Ising network of six spins with a mode that stretches two bonds

With Pauli matrices X, Y, Z, and no cut-off on the quanta, whose energy is the unit,
H = h + a†a + gV(a + a†), g = 0.4,
h = 0.25(X₁ + X₂ + X₃ + X₄ + X₅ + X₆) − 0.25(Z₁Z₂ + Z₂Z₃ + Z₂Z₄ + Z₂Z₅ + Z₂Z₆ + Z₃Z₄ + Z₃Z₆ + Z₄Z₅ + Z₅Z₆),
V = Z₂Z₄ + Z₅Z₆.
Enclose the lowest energy E.

Bounds are rounded outwards (lower ones down, upper ones up). Gaps come from the printed numbers.

h has the lowest level −2.554. With |A|² = A†A, dropping |a + gV|² leaves h − 0.16V² ≥ −3.150, where
V² = 2 + 2Z₂Z₄Z₅Z₆.
The bound ignores the commutators
C = [h, V] = −0.5i(Y₂Z₄ + Z₂Y₄ + Y₅Z₆ + Z₅Y₆),
D = [V, C] = −X₂ − X₄ − X₅ − X₆,
C†C = 1 + 0.5(X₂X₄ + X₅X₆) + 0.5(Y₂Z₄Y₅Z₆ + Y₂Z₄Z₅Y₆ + Z₂Y₄Y₅Z₆ + Z₂Y₄Z₅Y₆).

Eigenstates have ⟨[H, Va]⟩ = ⟨(C − V)a − gV²⟩ = 0. Adding cg times this and its adjoint turns the square into |a + g(1 − c)V − gcC|², and leaves h − g²[(1 + c²)V² − c(1 − c)D + c²C†C]. Its lowest level, a lower bound on E for any c, is at least −3.146 at c = 0.03, −3.144 at 0.05, −3.144 at 0.1, −3.149 at 0.15 and −3.158 at 0.2 (near the best of eleven values tried, 10 ms in all). For c = 0.1 the operator is
h − 0.1616V² + 0.0144D − 0.0016C†C = −0.3248 + 0.25(X₁ + X₃) + 0.2356(X₂ + X₄ + X₅ + X₆) − 0.25(Z₁Z₂ + Z₂Z₃ + Z₂Z₄ + Z₂Z₅ + Z₂Z₆ + Z₃Z₄ + Z₃Z₆ + Z₄Z₅ + Z₅Z₆) − 0.0008(X₂X₄ + X₅X₆) − 0.0008(Y₂Z₄Y₅Z₆ + Y₂Z₄Z₅Y₆ + Z₂Y₄Y₅Z₆ + Z₂Y₄Z₅Y₆) − 0.3232Z₂Z₄Z₅Z₆.

The adiabatic bound works with the coordinate q = (a + a†)/2 instead. The zero-point energy of an oscillator of frequency κ gives a†a ≥ (1 − κ²)q² − (1 − κ)/2, and what is left can be minimized at each q. The lowest level of h + 0.8qV is concave in q, so it lies above its chords, and its slope is at most 1.6 in size. At q = −1, −0.8, …, 1 it is at least −4.073, −3.762, −3.453, −3.147, −2.847, −2.555, −2.279, −2.043, −1.929, −2.041, −2.274. With κ = 0.35 the worst piece is −2.518 + 1.555q + 0.8775q² − 0.325, at q ≈ −0.886, so E ≥ −3.532. A finer and wider grid gives −3.531 at κ = 0.35, and a coherent state at q = −0.75 gives E ≤ −3.121.

Ritz gives −2.952 with 1 quantum, −3.081 with 2, −3.1265 with 4 and −3.1281697 with 8. From below, E ≥ x if every 64×64 pivot Fₙ = h + n − x − (n + 1)g²VFₙ₊₁⁻¹V is positive, where a completed square shows Fₙ ≥ n/2 for large n. With that and Ritz at 16 quanta, E is in [−3.1281699, −3.1281698] (60 ms). Relative to the shift from h's level (≈ 0.574) the gaps are 3.8% (square), 2.8% (commutator) and 70% (adiabatic).

uncertified means | h | V² | D | C†C
lowest level at c = 0 | −2.54 | 3.79 | 0.96 | 1.05
at c = 0.1 | −2.54 | 3.82 | 0.89 | 1.05
Ritz state, with ⟨a†a⟩ ≈ 0.59 | −2.52 | 3.85 | 0.78 | 1.07

As g varies, with the lower bounds on the left:
g | square | commutator (c) | adiabatic (κ) | E | coherent state
0.1 | −2.591 | −2.590 (0.1) | −2.745 (0.82) | [−2.588, −2.587] | −2.586
0.2 | −2.701 | −2.698 (0.1) | −2.965 (0.65) | [−2.692, −2.691] | −2.686
0.3 | −2.886 | −2.882 (0.1) | −3.222 (0.45) | [−2.870, −2.869] | −2.863
0.4 | −3.150 | −3.144 (0.1) | −3.531 (0.35) | [−3.129, −3.128] | −3.121
0.6 | −3.919 | −3.912 (0.05) | −4.348 (0.15) | [−3.895, −3.894] | −3.889
0.8 | −5.016 | −5.010 (0.05) | −5.467 (0.1) | [−4.994, −4.993] | −4.990